Covering a molecule with small reduced density matrices: three C–C π bonds and one C–H σ bond of cycloheptatriene with its C6–H13 bond stretched to 1.20 Å

Cycloheptatriene (C₇H₈, SMILES C1=CC=CC=CC1, with its heavy atoms numbered from the left), with its C6–H13 bond stretched from 1.08 to 1.20 Å. Bond lengths in Å: C1–C2, C5–C6 1.34; C3–C4 1.35. We keep 8 electrons in 8 localized RHF/6-31G orbitals, and freeze the other 42. Filled in the mean field: 1 = σ(C6–H13), 2 = π(C5–C6), 3 = π(C3–C4), 4 = π(C1–C2). Empty: 5 = σ*(C6–H13), 6 = π*(C5–C6), 7 = π*(C1–C2), 8 = π*(C3–C4).

H = Σ h_pq E_pq + ½ Σ (pq|rs)(E_pq E_rs − δ_qr E_ps), where E_pq = a_p†a_q + b_p†b_q, and a and b annihilate up and down electrons. Our bounds are for this finite model, defined by these rounded integrals, with h_pq = h_qp, (pq|rs) = (qp|rs) = (rs|pq) and all others zero. Repulsion integrals under 15 were replaced by their mean field. All energies are in millihartree.
h11 = −2610, h22 = −2342, h33 = −2038, h44 = −1990, h55 = −1887, h66 = −2079, h77 = −1678, h88 = −1701, h12 = −6, h13 = −2, h14 = 1, h15 = −236, h23 = −20, h24 = −22, h26 = 128, h27 = 24, h28 = −61, h34 = −52, h36 = −82, h37 = 10, h46 = 56, h47 = 23, h48 = −7, h56 = −5, h57 = 9, h58 = −2, h67 = −27, h68 = 76, h78 = 76
(11|11) = 649, (11|22) = 350, (11|33) = 158, (11|44) = 166, (11|55) = 618, (11|66) = 383, (11|77) = 170, (11|88) = 160, (22|22) = 436, (22|33) = 230, (22|44) = 193, (22|55) = 353, (22|66) = 449, (22|77) = 195, (22|88) = 237, (33|33) = 424, (33|44) = 230, (33|55) = 161, (33|66) = 232, (33|77) = 232, (33|88) = 440, (44|44) = 435, (44|55) = 167, (44|66) = 195, (44|77) = 449, (44|88) = 237, (55|55) = 634, (55|66) = 388, (55|77) = 172, (55|88) = 163, (66|66) = 487, (66|77) = 199, (66|88) = 241, (77|77) = 487, (77|88) = 241, (88|88) = 479
(12|12) = 17, (15|15) = 161, (16|16) = 24, (26|26) = 130, (28|28) = 15, (38|38) = 124, (47|47) = 130, (48|48) = 15, (56|56) = 18
(11|23) = −16, (11|26) = −103, (11|27) = −22, (11|28) = 34, (11|36) = 36, (11|46) = −18, (11|47) = 17, (11|67) = 19, (22|15) = 76, (22|27) = −25, (22|28) = 38, (22|36) = 36, (22|38) = −31, (22|46) = −22, (33|15) = 22, (33|26) = 29, (33|28) = −35, (33|36) = −36, (33|37) = 36, (33|47) = −29, (33|48) = 35, (44|15) = 20, (44|27) = 22, (44|37) = −36, (44|38) = 31, (44|46) = 25, (44|48) = −38, (55|23) = −15, (55|26) = −104, (55|27) = −22, (55|28) = 34, (55|36) = 36, (55|38) = −15, (55|46) = −18, (55|47) = 17, (55|67) = 19, (66|15) = 94, (66|27) = −27, (66|28) = 41, (66|36) = 40, (66|38) = −32, (66|46) = −24, (77|15) = 21, (77|27) = 24, (77|37) = −40, (77|38) = 32, (77|46) = 27, (77|48) = −41, (88|15) = 23, (88|26) = 34, (88|28) = −39, (88|36) = −39, (88|37) = 39, (88|47) = −34, (88|48) = 39, (88|67) = −16
(12|16) = −19, (12|56) = −15, (15|26) = −38, (16|56) = 19, (23|26) = 25, (23|38) = −25, (26|67) = −17, (26|68) = 27, (34|38) = 25, (34|47) = −25, (38|68) = −27, (38|78) = 28, (47|67) = 17, (47|78) = −27

We want to raise a lower bound on the energy E of the lowest singlet by treating small clusters of orbitals exactly. Which clusters should they be, and how much does it matter that they agree where they overlap? The variational 2-RDM (two-electron reduced density matrix) lower bound, or bootstrap, is a semidefinite program. Its unknowns are the one- and two-body moments (expectation values), and it minimizes ⟨H⟩ under conditions that the true state meets. The moments that it finds, the minimizer, need not be those of any state. They can be taken real, and averaged over spin rotations. We start with the sum rules ⟨N⟩ = 8, ⟨E_pq N⟩ = 8⟨E_pq⟩ and ⟨S²⟩ = 0, and with ⟨O†O⟩ ≥ 0 for every O that removes two electrons (the P condition), adds two (Q) or moves one (G). At each step we try several further conditions, and keep the cheapest that gains at least nine tenths as much as the best.

For orbital 1, say, n1 = E11, m1 = 2 − n1, S1 is its spin, and z1, s1 and d1 project on zero, single and double occupation. A configuration lists the number of electrons in each orbital. The upper bound comes from a trial state, here the lowest singlet eigenvector, at −10833.701. Its main configurations, with their weights rounded down, are 22220000 88.5%, 22200020 3.1%, 20220200 2.9%, 22020002 2.9%, 02222000 0.97%, 11221100 0.17%. Numbers are computed in floating point unless they are called proved. Proved bounds are rounded outwards. Unproved energies and gains can be off by 1 in their last digit, as we round them so that they add up. Working uses the printed numbers, an expectation value given without working uses the unrounded moments, and a 0 may be a small number rounded.

Step 1. P, Q and G give −10839.609, which leaves a gap of 5.908. We show a few of the moments, rounded, in units of 10⁻⁴. We mostly pick ones that differ a lot from the trial state's, or that a test below depends on.
moment | meaning | trial state | minimizer
m1m2 | holes in σ(C6–H13) times holes in π(C5–C6) | 36 | 183
m1n5 | holes in σ(C6–H13) times electrons in σ*(C6–H13) | 456 | 518
m2n7 | holes in π(C5–C6) times electrons in π*(C1–C2) | 55 | 751
m4n6 | holes in π(C1–C2) times electrons in π*(C5–C6) | 56 | 742
n6n7 | electrons in π*(C5–C6) times electrons in π*(C1–C2) | 51 | 766
E63 | an electron from π(C3–C4) to π*(C5–C6) | −449 | −609
E62² | a pair from π(C5–C6) to π*(C5–C6) | −3517 | −3689
Against the trial state, the minimizer changes the terms of H that move no electrons by +17.90. Among the others, it saves most on moving a pair from π(C5–C6) to π*(C5–C6) (−2.23), then an electron from π(C3–C4) to π*(C5–C6) (−1.70), then an electron from π(C5–C6) to π*(C3–C4) (−1.68).
With K = n5 + n6 + n7 + n8 electrons excited, ⟨K(K − 1)⟩/⟨K⟩ would be 1 for double excitations alone. It is 1.14 in the trial state and 2.58 in the minimizer, whose excitations come in larger bunches.

Erdahl's T1 condition is ⟨O†O + OO†⟩ ≥ 0 for any sum O of products of three annihilators. The three-body terms cancel. T2 is like T1, but for products of a creator followed by two annihilators. The negative eigenvalues of the whole T1 matrix, over spin orbitals, add up to −5084 in those units, with most weight on products of the orbitals 347 (7%), 236 (7%), 268 (6%) and 478 (6%). Those of T2 add up to −23622, led by 6†26 (2%), 3†26 (2%), 3†47 (2%) and 8†47 (2%).

To find the numbered tests, we scan thousands of simple inequalities at the minimizer, and pick a few that it breaks, favouring short ones with a large estimated gain.

(1) An odd number of electrons in σ(C6–H13), π(C5–C6) and σ*(C6–H13) leaves a net spin. With Y = m1 − m2 − n5 + 1 and T = S1 + S2 + S5, Y + 2Tz is odd, so its square is at least 1, and averaging over rotations gives 3Y² + 4T² ≥ 3.
⟨Y²⟩ = ⟨1 + 3 m1 − m2 − n5 + 2 z1 + 2 z2 + 2 d5 − 2 m1m2 − 2 m1n5 + 2 m2n5⟩ = 10000 + 3(270) − 817 − 267 + 2(130) + 2(384) + 2(124) − 2(183) − 2(518) + 2(144) = 9888
⟨T²⟩ = ⟨¾ s1 + ¾ s2 + ¾ s5 + 2 S1·S2 + 2 S1·S5 + 2 S2·S5⟩ = ¾(10) + ¾(50) + ¾(19) + 2(2) + 2(−10) + 2(−2) ≈ 39
⟨3Y² + 4T² − 3⟩ = 3(9888) + 4(39) − 30000 = −180, which is impossible. The trial state gives 41.

We can ask that a few orbitals have a positive reduced density matrix, with only the electron numbers and spins that the other orbitals can complete. Its higher moments are new unknowns, shared with any other condition on those orbitals.
A condition's cost is its number of Lagrange multipliers: one for an equation or inequality, and r(r + 1)/2 for each spin block with r rows, which makes 6304 for P, Q and G. Its least eigenvalue is that of its matrix at the current minimizer, in the moments' units, with a row for each distinct product of operators. Its gain is the rise in the bound when we add it and solve again. A density matrix has a row for each allowed state. Higher moments are chosen to make the least eigenvalue as large as possible, even where kept conditions share them.
We rank the small sets of orbitals by an estimate of their gain, and try the leading ones and a few others.
condition | cost | least eigenvalue | gain
density matrix of {1,2,5} | 105 | −2.5 | 0.562
density matrix of {1,3,4} | 105 | −0.72 | 0.023
density matrix of {3,7,8} | 105 | −4.1 | 0.508
density matrix of {4,7,8} | 105 | −4.2 | 0.602
density matrix of {6,7,8} | 105 | −11 | 0.675
We keep the density matrix of {6,7,8}, and the gap falls to 5.233.

T2′ extends T2 by letting each of its two squares add its own single annihilators, on any of the same orbitals, to O. Braces limit O to some orbitals. Doublet or quartet limits O to that spin. Occupation probabilities are only the diagonal of a density matrix: each pattern of up and down electrons on the orbitals gets a nonnegative probability. Three-positivity is ⟨O†O⟩ ≥ 0 for every O with terms of degree one and three, with the three-body moments as new unknowns.
How much of that density matrix was needed? Each of these follows from it, and is tried in its place.
condition | cost | least eigenvalue | gain | part of its gain
occupation probabilities of {6,7,8} | 36 | 1.0 | 0.000 | 0%
T1 on {6,7,8} | 37 | 9038 | 0.000 | 0%
quartet T2 on {6,7,8} | 45 | −124 | 0.621 | 92%
density matrices of {6,7}, {6,8} and {7,8} | 45 | −4.2 | 0.100 | 15%
T2′ on {6,7,8} | 606 | −124 | 0.621 | 92%
T1 on {6,7,8} plus T2′ on {6,7,8} | 643 | – | 0.621 | 92%
three-positivity on {6,7,8} | 1094 | −62 | 0.622 | 92%

Step 2. The unit is now 10⁻⁵.
moment | meaning | trial state | minimizer
z1 | σ(C6–H13) empty | 1110 | 1294
m2n7 | holes in π(C5–C6) times electrons in π*(C1–C2) | 553 | 7416
n6n7 | electrons in π*(C5–C6) times electrons in π*(C1–C2) | 514 | 7353
S1·S5 | spin correlation of σ(C6–H13) and σ*(C6–H13) | −132 | −107
E62² | a pair from π(C5–C6) to π*(C5–C6) | −35174 | −36579
⟨K(K − 1)⟩/⟨K⟩ is 2.46, against 1.14 in the trial state.

(2) An odd number of electrons in σ*(C6–H13) leaves a net spin. With Y = n5 − 1 and T = 2 S1 + S5, Y + 2Tz is odd, so 3Y² + 4T² ≥ 3.
⟨Y²⟩ = ⟨1 − n5 + 2 d5⟩ = 100000 − 2668 + 2(1237) = 99806
⟨T²⟩ = ⟨3 s1 + ¾ s5 + 4 S1·S5⟩ = 3(109) + ¾(195) + 4(−107) ≈ 45
⟨3Y² + 4T² − 3⟩ = 3(99806) + 4(45) − 300000 = −402, which is impossible. The trial state gives 123.

An independent density matrix keeps its higher moments to itself, which matters only if it has two or more orbitals in common with another.
condition | cost | least eigenvalue | gain if independent | gain
density matrix of {1,5} | 15 | −4.1 | – | 0.028
density matrix of {1,2,5} | 105 | −25 | – | 0.560
density matrix of {1,5,6} | 105 | −17 | – | 0.664
density matrix of {2,3,6} | 105 | −40 | – | 0.371
density matrix of {2,5,8} | 105 | 1.8 | – | 0.000
density matrix of {4,7,8} | 105 | −31 | 0.326 | 0.351
We keep the density matrix of {1,5,6}, and the gap falls to 4.569.

Step 3. The unit is now 10⁻⁴.
moment | meaning | trial state | minimizer
m1m2 | holes in σ(C6–H13) times holes in π(C5–C6) | 36 | 131
m1n5 | holes in σ(C6–H13) times electrons in σ*(C6–H13) | 456 | 484
m2n7 | holes in π(C5–C6) times electrons in π*(C1–C2) | 55 | 798
n6n7 | electrons in π*(C5–C6) times electrons in π*(C1–C2) | 51 | 777
E62² | a pair from π(C5–C6) to π*(C5–C6) | −3517 | −3653
⟨K(K − 1)⟩/⟨K⟩ is 2.46, against 1.14 in the trial state.

The negative eigenvalues of T1 add up to −3724, led by 247 (5%), 347 (4%), 238 (4%) and 236 (4%). Those of T2 add up to −18162, led by 6†26 (2%), 2†26 (2%), 7†47 (2%) and 3†26 (2%).

(3) An odd number of electrons in σ(C6–H13), π(C5–C6) and σ*(C6–H13) leaves a net spin. With Y = m1 − m2 − n5 + 1 and T = S1 − S2 + S5, Y + 2Tz is odd, so 3Y² + 4T² ≥ 3.
⟨Y²⟩ = ⟨1 + 3 m1 − m2 − n5 + 2 z1 + 2 z2 + 2 d5 − 2 m1m2 − 2 m1n5 + 2 m2n5⟩ = 10000 + 3(263) − 796 − 254 + 2(120) + 2(374) + 2(116) − 2(131) − 2(484) + 2(94) = 9917
⟨T²⟩ = ⟨¾ s1 + ¾ s2 + ¾ s5 − 2 S1·S2 + 2 S1·S5 − 2 S2·S5⟩ = ¾(22) + ¾(47) + ¾(22) − 2(3) + 2(−16) − 2(−3) ≈ 36
⟨3Y² + 4T² − 3⟩ = 3(9917) + 4(36) − 30000 = −105, which is impossible. The trial state gives 53.

condition | cost | least eigenvalue | gain if independent | gain
density matrix of {1,2,5} | 105 | −0.78 | 0.195 | 0.201
density matrix of {2,3,6} | 105 | −4.5 | – | 0.395
density matrix of {3,4,7} | 105 | −3.8 | – | 0.402
density matrix of {3,4,8} | 105 | −2.8 | – | 0.264
density matrix of {4,5,6} | 105 | 0.49 | 0.000 | 0.000
We keep the density matrix of {3,4,7}, and the gap falls to 4.167.

Step 4.
moment | meaning | trial state | minimizer
m2m4 | holes in π(C5–C6) times holes in π(C1–C2) | 52 | 799
m2n7 | holes in π(C5–C6) times electrons in π*(C1–C2) | 55 | 834
n6n7 | electrons in π*(C5–C6) times electrons in π*(C1–C2) | 51 | 795
E63 | an electron from π(C3–C4) to π*(C5–C6) | −449 | −603
E62² | a pair from π(C5–C6) to π*(C5–C6) | −3517 | −3654
Against the trial state, the minimizer changes the terms of H that move no electrons by +13.84. Among the others, it saves most on moving a pair from π(C5–C6) to π*(C5–C6) (−1.77), then an electron from π(C3–C4) to π*(C5–C6) (−1.74), then an electron from π(C5–C6) to π*(C3–C4) (−1.52).
⟨K(K − 1)⟩/⟨K⟩ is 2.38, against 1.14 in the trial state.

condition | cost | least eigenvalue | gain if independent | gain
density matrix of {1,5,7} | 105 | −0.92 | 0.009 | 0.013
density matrix of {2,3,6} | 105 | −4.5 | – | 0.369
density matrix of {2,3,8} | 105 | −3.5 | – | 0.270
density matrix of {3,4,8} | 105 | −1.2 | 0.085 | 0.095
density matrix of {3,6,8} | 105 | −4.4 | 0.336 | 0.349
We keep the density matrix of {2,3,6}, and the gap falls to 3.798.

Step 5.
moment | meaning | trial state | minimizer
m2m4 | holes in π(C5–C6) times holes in π(C1–C2) | 52 | 842
m2n7 | holes in π(C5–C6) times electrons in π*(C1–C2) | 55 | 844
m4n6 | holes in π(C1–C2) times electrons in π*(C5–C6) | 56 | 832
E82 | an electron from π(C5–C6) to π*(C3–C4) | 341 | 385
E62² | a pair from π(C5–C6) to π*(C5–C6) | −3517 | −3631
⟨K(K − 1)⟩/⟨K⟩ is 2.25, against 1.14 in the trial state.

The negative eigenvalues of T1 add up to −3037, led by 238 (5%), 267 (5%), 348 (4%) and 467 (4%). Those of T2 add up to −14916, led by 4†27 (3%), 6†26 (3%), 2†46 (2%) and 7†47 (2%).

condition | cost | least eigenvalue | gain if independent | gain
density matrix of {1,2,8} | 105 | −0.57 | – | 0.002
density matrix of {2,3,8} | 105 | −1.1 | 0.066 | 0.077
density matrix of {2,4,6} | 105 | −11 | 0.376 | 0.384
density matrix of {2,4,7} | 105 | −12 | 0.418 | 0.430
density matrix of {3,6,8} | 105 | −1.9 | 0.146 | 0.159
density matrix of {4,6,7} | 105 | −12 | 0.361 | 0.382
We keep the density matrix of {2,4,7}, and the gap falls to 3.368.

These five additions cost 525. Leaving out each addition in turn would lose 0.445, 0.692, 0.404, 0.367 and 0.430. For comparison, P, Q and G would leave 0.893 with all of T1 at a cost of 15792, or 0.100 with all of T2′ at a cost of 164856.

For the conditions that we kept, the Lagrange multipliers write H as a constant plus terms with nonnegative expectation values (a sum-of-squares certificate, too long to print). Rounding them and the trial state, checking in exact arithmetic and rounding the result outwards proves −10837.069 ≤ E ≤ −10833.700.
Evaluating the certificate in the trial state shows where the remaining gap is, rounded so as to add up: 0.498 in P, 0.243 in Q, 1.907 in G, 0.132 in the density matrix of {6,7,8}, 0.138 in the density matrix of {1,5,6}, 0.117 in the density matrix of {3,4,7}, 0.205 in the density matrix of {2,3,6} and 0.128 in the density matrix of {2,4,7}.